Five spins coupled to three boson modes

X and Z are Pauli matrices, a string is a product of them, and a₁, a₂ and a₃ annihilate bosons. Enclose the lowest eigenvalue E₀ of
  (a) H = Z₂Z₃ − X₁ − 2X₂ − X₃ − 3X₄ − 4X₅ + a₁†a₁ + (a₁ + a₁†)(Z₁ + Z₂) + a₂†a₂ + (a₂ + a₂†)(Z₂ + Z₃) + 4a₃†a₃ + (a₃ + a₃†)(Z₂ + Z₃ + 2Z₄ − Z₅)
  (b) H = −Z₂Z₃ − X₁ − 4X₂ − 4X₃ − 4X₄ − 3X₅ + a₁†a₁ + (a₁ + a₁†)(Z₁ + Z₂) + 4a₂†a₂ + (a₂ + a₂†)(Z₂ + Z₃) + a₃†a₃ + (a₃ + a₃†)(2Z₂ + 2Z₃ + Z₄ + Z₅)
  (c) H = −2Z₂Z₃ − 2X₁ − X₂ − 4X₃ − 3X₄ − 2X₅ + a₁†a₁ + (a₁ + a₁†)(Z₁ + Z₂) + a₂†a₂ + (a₂ + a₂†)(−Z₂ + Z₃) + a₃†a₃ + (a₃ + a₃†)(Z₂ + Z₃ + Z₄ + Z₅)

Bounds are rounded outwards (lower ones down, upper ones up). Percentages come from the rounded numbers as printed.

(a) A mode of frequency ω that couples to a spin operator Q has ωa†a + (a + a†)Q = ω(a + Q/ω)†(a + Q/ω) − Q²/ω. The first term is nonnegative, and is dropped. Here Q²/ω is
  (Z₁ + Z₂)²/1 = 2 + 2Z₁Z₂, for a₁
  (Z₂ + Z₃)²/1 = 2 + 2Z₂Z₃, for a₂
  (Z₂ + Z₃ + 2Z₄ − Z₅)²/4 = 7/4 + (1/2)Z₂Z₃ + Z₂Z₄ − (1/2)Z₂Z₅ + Z₃Z₄ − (1/2)Z₃Z₅ − Z₄Z₅, for a₃
so H ≥ −23/4 + K, with K = −(3/2)Z₂Z₃ − X₁ − 2X₂ − X₃ − 3X₄ − 4X₅ − 2Z₁Z₂ − Z₂Z₄ + (1/2)Z₂Z₅ − Z₃Z₄ + (1/2)Z₃Z₅ + Z₄Z₅. On any set of mutually anticommuting strings P, Σ⟨P⟩² ≤ 1, because the operator Σ⟨P⟩P has the mean Σ⟨P⟩² and squares to that same number. These inequalities can be added with weights. The weighted sets
  2 × {X₁, Z₁Z₂}
  3 × {X₂, Z₁Z₂}
  2 × {Z₂Z₃, X₂}
  2 × {Z₂Z₃, X₃}
  3 × {X₄, Z₂Z₄}
  3 × {X₄, Z₃Z₄}
  2 × {X₅, Z₂Z₅}
  2 × {X₅, Z₃Z₅}
  4 × {X₅, Z₄Z₅}
add up to 4⟨Z₂Z₃⟩² + 2⟨X₁⟩² + 5⟨X₂⟩² + 2⟨X₃⟩² + 6⟨X₄⟩² + 8⟨X₅⟩² + 5⟨Z₁Z₂⟩² + 3⟨Z₂Z₄⟩² + 2⟨Z₂Z₅⟩² + 3⟨Z₃Z₄⟩² + 2⟨Z₃Z₅⟩² + 4⟨Z₄Z₅⟩² ≤ 23. By Cauchy–Schwarz, with each squared coupling divided by its coefficient in that sum,
  ⟨K⟩² ≤ 23·((9/4)/4 + 1/2 + 4/5 + 1/2 + 9/6 + 16/8 + 4/5 + 1/3 + (1/4)/2 + 1/3 + (1/4)/2 + 1/4) = 43217/240,
so E₀ ≥ −19.1691.

For an upper bound, give the spins (⟨Z⟩, ⟨X⟩) = (0.96, 0.28), (0.96, 0.28), (0.96, 0.28), (0.8, 0.6), (−0.28, 0.96), so that ⟨Q⟩ is 1.92 for a₁, 1.92 for a₂ and 3.8 for a₃. A coherent state with a = −⟨Q⟩/ω adds −⟨Q⟩²/ω, and ⟨H⟩ = 0.96·0.96 − 0.28 − 2·0.28 − 0.28 − 3·0.6 − 4·0.96 − 3.6864 − 3.6864 − 0.25·14.44 = −16.8212.

Hence −19.1691 ≤ E₀ ≤ −16.8212, a gap of 14% of the trial energy's depth below the mean over all spin states with no bosons (at 0).

(b) Here Q²/ω is
  (Z₁ + Z₂)²/1 = 2 + 2Z₁Z₂, for a₁
  (Z₂ + Z₃)²/4 = 1/2 + (1/2)Z₂Z₃, for a₂
  (2Z₂ + 2Z₃ + Z₄ + Z₅)²/1 = 10 + 8Z₂Z₃ + 4Z₂Z₄ + 4Z₂Z₅ + 4Z₃Z₄ + 4Z₃Z₅ + 2Z₄Z₅, for a₃
so H ≥ −25/2 + K, with K = −(19/2)Z₂Z₃ − X₁ − 4X₂ − 4X₃ − 4X₄ − 3X₅ − 2Z₁Z₂ − 4Z₂Z₄ − 4Z₂Z₅ − 4Z₃Z₄ − 4Z₃Z₅ − 2Z₄Z₅. The weighted sets
  1 × {X₁, Z₁Z₂}
  4 × {Z₂Z₃, X₂}
  1 × {Z₂Z₃, X₃}
  2 × {X₄, Z₂Z₄}
  1 × {X₃, Z₃Z₄}
  1 × {X₄, Z₃Z₄}
  2 × {X₅, Z₂Z₅}
  1 × {X₃, Z₃Z₅}
  1 × {X₅, Z₃Z₅}
  1 × {X₄, Z₄Z₅}
add up to 5⟨Z₂Z₃⟩² + ⟨X₁⟩² + 4⟨X₂⟩² + 3⟨X₃⟩² + 4⟨X₄⟩² + 3⟨X₅⟩² + ⟨Z₁Z₂⟩² + 2⟨Z₂Z₄⟩² + 2⟨Z₂Z₅⟩² + 2⟨Z₃Z₄⟩² + 2⟨Z₃Z₅⟩² + ⟨Z₄Z₅⟩² ≤ 15. By Cauchy–Schwarz,
  ⟨K⟩² ≤ 15·((361/4)/5 + 1 + 16/4 + 16/3 + 16/4 + 9/3 + 4 + 16/2 + 16/2 + 16/2 + 16/2 + 4) = 4523/4,
so E₀ ≥ −25/2 − √4523/2 ≥ −46.1267.

For an upper bound, give the spins (⟨Z⟩, ⟨X⟩) = (−0.96, 0.28), (−1, 0), (−0.96, 0.28), (−0.96, 0.28), (−0.96, 0.28), so that ⟨Q⟩ is −1.96 for a₁, −1.96 for a₂ and −5.84 for a₃. Then ⟨H⟩ = −(−1)·(−0.96) − 0.28 − 4·0.28 − 4·0.28 − 3·0.28 − 3.8416 − 0.25·3.8416 − 34.1056 = −43.2276.

Hence −46.1267 ≤ E₀ ≤ −43.2276, a gap of 6.7% of the trial energy's depth below the mean over all spin states with no bosons (at 0).

(c) Here Q²/ω is
  (Z₁ + Z₂)²/1 = 2 + 2Z₁Z₂, for a₁
  (−Z₂ + Z₃)²/1 = 2 − 2Z₂Z₃, for a₂
  (Z₂ + Z₃ + Z₄ + Z₅)²/1 = 4 + 2Z₂Z₃ + 2Z₂Z₄ + 2Z₂Z₅ + 2Z₃Z₄ + 2Z₃Z₅ + 2Z₄Z₅, for a₃
so H ≥ −8 + K, with K = −2Z₂Z₃ − 2X₁ − X₂ − 4X₃ − 3X₄ − 2X₅ − 2Z₁Z₂ − 2Z₂Z₄ − 2Z₂Z₅ − 2Z₃Z₄ − 2Z₃Z₅ − 2Z₄Z₅. The weighted sets
  3 × {X₁, Z₁Z₂}
  1 × {Z₂Z₃, X₂}
  2 × {Z₂Z₃, X₃}
  1 × {X₂, Z₂Z₄}
  2 × {X₄, Z₂Z₄}
  3 × {X₃, Z₃Z₄}
  3 × {X₅, Z₂Z₅}
  2 × {X₃, Z₃Z₅}
  1 × {X₅, Z₃Z₅}
  3 × {X₄, Z₄Z₅}
add up to 3⟨Z₂Z₃⟩² + 3⟨X₁⟩² + 2⟨X₂⟩² + 7⟨X₃⟩² + 5⟨X₄⟩² + 4⟨X₅⟩² + 3⟨Z₁Z₂⟩² + 3⟨Z₂Z₄⟩² + 3⟨Z₂Z₅⟩² + 3⟨Z₃Z₄⟩² + 3⟨Z₃Z₅⟩² + 3⟨Z₄Z₅⟩² ≤ 21. By Cauchy–Schwarz,
  ⟨K⟩² ≤ 21·(4/3 + 4/3 + 1/2 + 16/7 + 9/5 + 4/4 + 4/3 + 4/3 + 4/3 + 4/3 + 4/3 + 4/3) = 3413/10,
so E₀ ≥ −26.4744.

For an upper bound, give the spins (⟨Z⟩, ⟨X⟩) = (−0.8, 0.6), (−1, 0), (−0.96, 0.28), (−0.96, 0.28), (−0.96, 0.28), so that ⟨Q⟩ is −1.8 for a₁, 0.04 for a₂ and −3.88 for a₃. Then ⟨H⟩ = −2·(−1)·(−0.96) − 2·0.6 − 4·0.28 − 3·0.28 − 2·0.28 − 3.24 − 0.0016 − 15.0544 = −23.936.

Hence −26.4744 ≤ E₀ ≤ −23.936, a gap of 11% of the trial energy's depth below the mean over all spin states with no bosons (at 0).